Two-electron density-matrix bounds for GeP at 3 Å, (9e, 8o)

The bond is stretched from 2.04 to 3 Å. H is the Coulomb Hamiltonian of 9 electrons in the 8 natural orbitals of a ²B₁ CASSCF/cc-pVDZ solution, with 19 inner orbitals (10 a₁, 1 a₂, 4 b₁, 4 b₂) kept full. This finite model is defined by its integrals in double precision, and its lower bounds say nothing about the continuum.

Orbitals (C2v labels; main atomic weights):
1 (a₁): P 3sσ
2 (a₁): Ge 4sσ
3 (a₁): σ; P 3p 54%, Ge 4p 44%
4 (b₂): π; P 3p 54%, Ge 4p 46%
5 (b₁): P 3pπ
6 (b₂): π*; Ge 4p 53%, P 3p 47%
7 (a₁): σ*; Ge 4p 55%, P 3p 42%
8 (b₁): Ge 4pπ

The determinant Φ with occupations |22221000⟩ and unpaired spins up lies at −2415.9054 hartree. E is H's lowest doublet eigenvalue, in millihartree (mEh) from there, and −E will be called the correlation energy. How closely does each positivity condition bound E, and what does it forbid?

Energy bounds are rounded outwards (lower ones down, upper ones up). The gaps and percentages that follow come from the printed numbers, and are rounded down where marked ≥.

⟨H⟩ is linear in the one- and two-electron density matrices (the moments), so its minimum under conditions that every state obeys is a lower bound, here certified in interval arithmetic. The minimizing moments are called the optimum. With annihilators a, occupations n = a†a and their total N, ⟨B†B⟩ ≥ 0 for any linear combination B of monomials aa (D), a†a† (Q) or a†a (G). For aaa (T1) or a†aa (T2), the three-electron terms cancel in ⟨B†B + BB†⟩ ≥ 0. With S_z = S = 1/2, the sum rules are ⟨X(N↑ − 5)⟩ = ⟨X(N↓ − 4)⟩ = ⟨XS₊⟩ = 0 for X = 1 or a†a. They fix 10 ↑↑, 20 ↑↓ and 6 ↓↓ electron pairs, and 3, 12 and 6 hole pairs. The 876 distinct moments fill blocks of these sizes.
operators | A₁ | A₂ | B₁ | B₂
D, Q, ΔS_z = 0 | 24 | 8 | 16 | 16
D, Q, ΔS_z = ±1 | 8 | 4 | 8 | 8
G, ΔS_z = 0 | 48 | 16 | 32 | 32
G, ΔS_z = ±1 | 24 | 8 | 16 | 16
T1, ΔS_z = ±1/2 | 64 | 48 | 56 | 56
T1, ΔS_z = ±3/2 | 12 | 16 | 14 | 14
T2, ΔS_z = ±1/2 | 224 | 144 | 184 | 184
T2, ΔS_z = ±3/2 | 64 | 48 | 56 | 56

H couples Φ by V = 110 mEh to a function with occupations |22201200⟩ that lies Δ = 108 above it, so those two alone reach about Δ/2 − √(V² + Δ²/4) = −69. Full CI (588 ²B₁ functions) gives a state Ψ with the leading weights |22221000⟩ 0.573, |22201200⟩ 0.155, |22211100⟩ 0.128, |22111110⟩ 0.038, |22021020⟩ 0.027, |22121010⟩ 0.017 and occupations 1.997, 1.961, 1.819, 1.450, 0.996, 0.552, 0.180, 0.045. With such a weight, Φ may lie well above the Hartree–Fock determinant, which would make relative gaps look smaller. Ψ proves E ≤ −135.016 and is numerically exact, so a lower bound's gap to that is its own slack. Among cheaper upper bounds, CISD (73 functions) gives −112, CISDT (240 functions) gives −121.0 and CISDTQ (462 functions) gives −134.05, with excitations counted by orbital occupations.

In the ladder, Pauli caps each spin orbital at one electron. An eigenvalue is the least value of a condition's mean square over B with coefficients of norm 1, and the last column has those below −10⁻⁵ of the next two conditions, at each optimum.
conditions | E ≥ | gap | gap over −E | seconds | eigenvalues
D | −5183 | 5047.984 | 3739% | 0.3 | Q −3.4, G −16
D+Pauli | −3431 | 3295.984 | 2441% | 0.3 | Q −1.0, G −6.3
DQ | −1270 | 1134.984 | 841% | 0.4 | G −2.5, T1 −0.50
DG | −190.2 | 55.184 | 41% | 0.4 | Q −0.15, T1 −0.14
DQG | −150.27 | 15.254 | 11% | 0.5 | T1 −0.028, T2 −0.036
DQG+T1 | −143.03 | 8.014 | 5.9% | 0.9 | T2 −0.014
DQG+T2 | −136.353 | 1.337 | 0.99% | 6.4 | T1 −0.00061
DQG+T1+T2 | −136.341 | 1.325 | 0.98% | 6.4 | –

D alone lets orbital 1 [P 3sσ] hold 4.40 electrons, and Pauli closes 35% of the D gap.

The D+Pauli optimum violates Q, for example on orbitals 2 [Ge 4sσ] and 8 [Ge 4pπ]. For B = a†₂↓a†₈↑, B†B = (1−n₂↓)(1−n₈↑) = 1 − n₂↓ − n₈↑ + n₂↓n₈↑ has the mean 0.003 in Ψ, but −0.968 in that optimum. In all, Q closes 66% of the D+Pauli gap. Imposing this inequality alone gives E ≥ −3350, or 3.7% of the gain from Q. All of Q on these 2 orbitals gives E ≥ −3148, or 13% of that gain.

The DQ optimum violates G, for example on orbitals 4 [π] and 6 [π*]. For B = a†₄↓a₆↓, B†B = (1−n₄↓)n₆↓ = n₆↓ − n₄↓n₆↓ has the mean 0.220 in Ψ, but −0.993 in that optimum. In all, G closes 99% of the DQ gap. Imposing this inequality alone gives E ≥ −1258, or 1.1% of the gain from G. All of G on these 2 orbitals gives E ≥ −1256, or 1.3% of that gain.

The DG optimum violates Q, for example on orbitals 1 [P 3sσ] and 5 [P 3pπ]. Take B₁ = a†₁↑a†₁↓ and B₂ = a†₅↑a†₅↓.
rounded mean of | Ψ | DG
B₁†B₁ = (1−n₁↑)(1−n₁↓) = 1 − n₁↑ − n₁↓ + n₁↑n₁↓ | 0.001 | 0.023
B₂†B₂ = (1−n₅↑)(1−n₅↓) = 1 − n₅↑ − n₅↓ + n₅↑n₅↓ | 0.005 | −0.009
B₁†B₂ = a₁↓a₁↑a†₅↑a†₅↓ = a†₅↑a†₅↓a₁↓a₁↑ | 0.000 | −0.054
The last column's −0.009 for B₂ is already impossible, and the cross term makes it worse. For B = B₁ + B₂, ⟨B†B⟩ = 0.023 − 0.009 − 2×0.054 = −0.094, against 0.006 in Ψ. In all, Q closes 72% of the DG gap. Imposing this 2×2 block alone gives E ≥ −188.3, or 4.8% of the gain from Q. All of Q on these 2 orbitals gives E ≥ −188.3, or 4.8% of that gain.

The DQG optimum violates T1, for example on orbitals 5 [P 3pπ] and 8 [Ge 4pπ]. For B = a₈↓a₅↓a₅↑ (braces are anticommutators), {B†, B} = n₅↑n₅↓n₈↓ + (1−n₅↑)(1−n₅↓)(1−n₈↓) = 1 − n₅↑ − n₅↓ − n₈↓ + n₅↑n₅↓ + n₅↑n₈↓ + n₅↓n₈↓ has the mean 0.004 in Ψ, but −0.011 in that optimum. In all, T1 closes 47% of the DQG gap. Imposing this inequality alone gives E ≥ −150.20, or 1.0% of the gain from T1. All of T1 on these 2 orbitals gives E ≥ −150.17, or 1.4% of that gain.

The DQG optimum violates T2, for example on orbitals 2 [Ge 4sσ], 4 [π], 6 [π*] and 8 [Ge 4pπ]. Take B₁ = a†₆↓a₈↓a₂↓ and B₂ = a†₄↑a₈↑a₂↓.
rounded mean of | Ψ | DQG
{B₁†, B₁} = n₂↓(1−n₆↓)n₈↓ + (1−n₂↓)n₆↓(1−n₈↓) = n₆↓ − n₂↓n₆↓ + n₂↓n₈↓ − n₆↓n₈↓ | 0.004 | 0.010
{B₂†, B₂} = n₂↓(1−n₄↑)n₈↑ + (1−n₂↓)n₄↑(1−n₈↑) | 0.004 | 0.009
{B₁†, B₂} = −[n₂↓ + (1−n₂↓)]a†₄↑a†₈↓a₈↑a₆↓ = −a†₄↑a†₈↓a₈↑a₆↓ | 0.001 | −0.020
In the last column the cross term's size exceeds the Cauchy–Schwarz limit √(0.010×0.009) = 0.009. For B = B₁ + B₂, ⟨B†B + BB†⟩ = 0.010 + 0.009 − 2×0.020 = −0.021, against 0.010 in Ψ. In all, T2 closes 91% of the DQG gap. Imposing this 2×2 block alone gives E ≥ −150.20, or 0.5% of the gain from T2. All of T2 on these 4 orbitals gives E ≥ −149.55, or 5.2% of that gain.

The DQG+T1 optimum violates T2, for example on orbitals 3 [σ], 4 [π], 5 [P 3pπ], 6 [π*] and 7 [σ*]. Take B₁ = a†₅↑a₇↓a₅↓, B₂ = a†₆↑a₇↓a₄↓ and B₃ = a†₇↑a₇↓a₃↓.
rounded mean of | Ψ | DQG+T1
{B₁†, B₁} = (1−n₅↑)n₅↓n₇↓ + n₅↑(1−n₅↓)(1−n₇↓) = n₅↑ − n₅↑n₅↓ − n₅↑n₇↓ + n₅↓n₇↓ | 0.8167 | 0.8061
{B₂†, B₂} = n₄↓(1−n₆↑)n₇↓ + (1−n₄↓)n₆↑(1−n₇↓) | 0.2859 | 0.2809
{B₃†, B₃} = n₃↓(1−n₇↑)n₇↓ + (1−n₃↓)n₇↑(1−n₇↓) | 0.0357 | 0.0208
{B₁†, B₂} = −[n₇↓ + (1−n₇↓)]a†₅↓a†₆↑a₅↑a₄↓ = −a†₅↓a†₆↑a₅↑a₄↓ | −0.2451 | −0.2326
{B₁†, B₃} = −[n₇↓ + (1−n₇↓)]a†₅↓a†₇↑a₅↑a₃↓ = −a†₅↓a†₇↑a₅↑a₃↓ | 0.1172 | 0.1067
{B₂†, B₃} = −[n₇↓ + (1−n₇↓)]a†₄↓a†₇↑a₆↑a₃↓ = −a†₄↓a†₇↑a₆↑a₃↓ | −0.0854 | −0.0757
For B = B₁ − 2B₂ − 10B₃, the last column gives ⟨B†B + BB†⟩ = 0.8061 + 4×0.2809 + 100×0.0208 + 4×0.2326 − 20×0.1067 − 40×0.0757 = −0.2219, against 0.7507 in Ψ. In all, T2 closes 83% of the DQG+T1 gap. Imposing this 3×3 block alone gains next to nothing. All of T2 on these 5 orbitals gives E ≥ −142.63, or 6.0% of the gain from T2.

The optima's moments, here and above, are uncertified. In this selection, n with no arrow counts both spins, and S is an orbital's spin.
rounded mean of | Ψ | DQG+T1+T2 | DQG+T1 | DQG | DQ
n₁ | 1.997 | 1.996 | 1.990 | 1.989 | 1.482
n₂ | 1.961 | 1.959 | 1.954 | 1.930 | 1.377
n₃ | 1.819 | 1.812 | 1.789 | 1.795 | 1.035
n₄ | 1.450 | 1.462 | 1.480 | 1.465 | 1.050
n₅ | 0.996 | 0.997 | 1.011 | 1.024 | 1.006
n₆ | 0.552 | 0.537 | 0.519 | 0.522 | 1.005
n₇ | 0.180 | 0.185 | 0.178 | 0.174 | 1.046
n₈ | 0.045 | 0.052 | 0.080 | 0.101 | 0.999
a†₆↑a†₆↓a₄↓a₄↑ | −0.338 | −0.333 | −0.321 | −0.317 | −0.239
a†₇↑a†₇↓a₃↓a₃↑ | −0.213 | −0.213 | −0.211 | −0.214 | −0.362
a†₈↑a†₈↓a₂↓a₂↑ | −0.118 | −0.117 | −0.117 | −0.143 | 0.017
S₅·S₆ | −0.072 | −0.068 | −0.059 | −0.068 | −0.096
S₄·S₅ | −0.066 | −0.064 | −0.065 | −0.079 | −0.028

So −136.341 ≤ E ≤ −135.016. CISD provably holds at least 112/150.27 ≥ 74.5% of the correlation energy by DQG, and 112/136.341 ≥ 82.1% by DQG+T1+T2.